An acceptor in a spherical valence band under uniaxial strain

The Luttinger parameters are γ₁ = 1 and γ₂ = γ₃ = 0.2. With spin-3/2 matrices J, in effective atomic units, H = 0.75p² − 0.2(p·J)² − 0.25J_z² − 1/r. Enclose E, the lowest level with F_z = L_z + J_z = 1/2 and odd parity, in the 3D continuum.

Bounds are rounded outwards (lower ones down, upper ones up), and each ε up to which W ≥ 0 is proved is rounded down. Gaps and percentages come from the printed numbers.

The bands' inverse masses are 0.6 and 1.4. At p = 0 the states J_z = 3/2, 1/2, −1/2, −3/2 have energies −0.5625, −0.0625, −0.0625 and −0.5625, so the lowest edge is E₀ = −0.5625. The kinetic energy is ½p·Gp for a 12×12 matrix G, whose symmetric choice has eigenvalues 0.2 (×4), 1.2 (×6) and 2 (×2). The momenta commute, so 0.4iε_abc J_c can be added to G_ab for free, which makes them 0.6 (×10) and 3 (×2).

The kinetic energy is at least 0.3p², and the sector's lowest Coulomb level has n = 2, so E ≥ −1/(2·0.6·2²) − 0.5625 ≥ −0.7709. From above, the trial function r e^(−λr) with nℓ, m, spin = 2p, −1, 3/2 has ⟨H⟩ = 0.54λ² − 0.5λ − 0.5625, and λ = 0.46 gives E ≤ −0.6782.

To prove E ≥ ε, show that H − ε has no negative eigenvalue. For a share t of the kinetic energy, write H − ε = [t(p² + λ²)/2 − 1/r] + W. The bracket is diagonal in the Sturmians, which are Coulomb functions with the common exponent λ and ⟨1/r⟩ = 1. Its entries are tλn − 1, with n = radial nodes + ℓ + 1, so only the first few are negative. W is a sum of squares ‖Xψ‖². Projecting each Xψ on a few Sturmians can only lower it, and leaves a finite matrix (Bazley–Fox).

Now every square is projected on n ≤ N + 1 and ℓ ≤ max ℓ + 1. The upper bound is Rayleigh–Ritz's on n ≤ N, with its own λ, and both are checked in interval arithmetic.
N | max ℓ | functions | λ | t | lower | upper | gap/binding | seconds, given λ
2 | 1 | 3 | 0.65 | 0.59 | −0.6928 | −0.6811 | 0.093 | 0.04
3 | 2 | 6 | 0.65 | 0.59 | −0.6900 | −0.6838 | 0.049 | 0.04
4 | 3 | 13 | 0.65 | 0.598 | −0.68914 | −0.68823 | 0.0072 | 0.06
6 | 5 | 31 | 0.65 | 0.598 | −0.688908 | −0.688808 | 7.9e-4 | 0.05
8 | 6 | 53 | 0.65 | 0.598 | −0.688874 | −0.6888510 | 1.8e-4 | 0.06
11 | 7 | 102 | 0.65 | 0.598 | −0.6888639 | −0.68885984 | 3.2e-5 | 0.07
15 | 8 | 162 | 0.65 | 0.598 | −0.68886146 | −0.68886056 | 7.1e-6 | 0.1
21 | 9 | 300 | 0.65 | 0.598 | −0.68886083 | −0.688860643 | 1.5e-6 | 0.3
29 | 11 | 524 | 0.65 | 0.598 | −0.688860690 | −0.688860649 | 3.2e-7 | 1
The binding energy obeys 0.126360649 ≤ E₀ − E ≤ 0.126360690, and relative gaps use its lower end. The earlier lower bound falls short of the best upper one by 65% (heaviest mass).

At N = 11 and ε = −0.6888639, W = ½p·(G − 0.598)p + diag(0.0000364, 0.5000364, 0.5000364, 0.0000364).

Keeping only the lowest angular momenta, at N = 11 and the same λ, with t searched afresh:
max ℓ | its weight in ψ at N = 29 (uncertified) | lower | upper
1 | 0.9787 | −0.6912 | −0.6843
3 | 0.0210 | −0.688902 | −0.688789
5 | 2.3e-4 | −0.6888642 | −0.6888592

At N = 11 and λ = 0.65, a small t leaves more Sturmians with tλn < 1, and a large t makes W ≥ 0 fail sooner:
t | 1/(tλ) | W ≥ 0 is proved up to ε = | lower
0.06 | 25.6 | −0.5752 | none found
0.1 | 15.4 | −0.5837 | none found
0.3 | 5.13 | −0.6259 | −0.688895
0.59 | 2.61 | −0.6872 | −0.6888644
0.598 | 2.57 | −0.68883 | −0.6888639

The best Ritz function's moments (uncertified), with the first trial's in brackets, are ⟨1/r⟩ ≈ 0.270 (0.230), ⟨r⟩ ≈ 4.76 (5.43), ⟨p²⟩ ≈ 0.304 (0.212), ⟨J_z⟩ ≈ 1.47 (1.50) and ⟨J_z²⟩ ≈ 2.22 (2.25).

Other levels, bounded the same way:
sector | level | lower | upper | level − E ≥ | ≤
F_z = 3/2, even | 1 | −1.12917 | −1.12912 | −0.44031 | −0.44025
F_z = 1/2, even | 1 | −0.70583 | −0.70540 | −0.01697 | −0.01653
F_z = 3/2, odd | 1 | −0.72628 | −0.72627 | −0.03742 | −0.03740

Varying the coefficient of J_z²:
coefficient of J_z² | E₀ | binding at least | at most
0 | 0 | 0.19691 | 0.19692
−0.125 | −9/32 | 0.13483 | 0.13485
−0.25 | −0.5625 | 0.12636 | 0.12637
−0.5 | −1.125 | 0.12216 | 0.12217
−1 | −2.25 | 0.12011 | 0.12012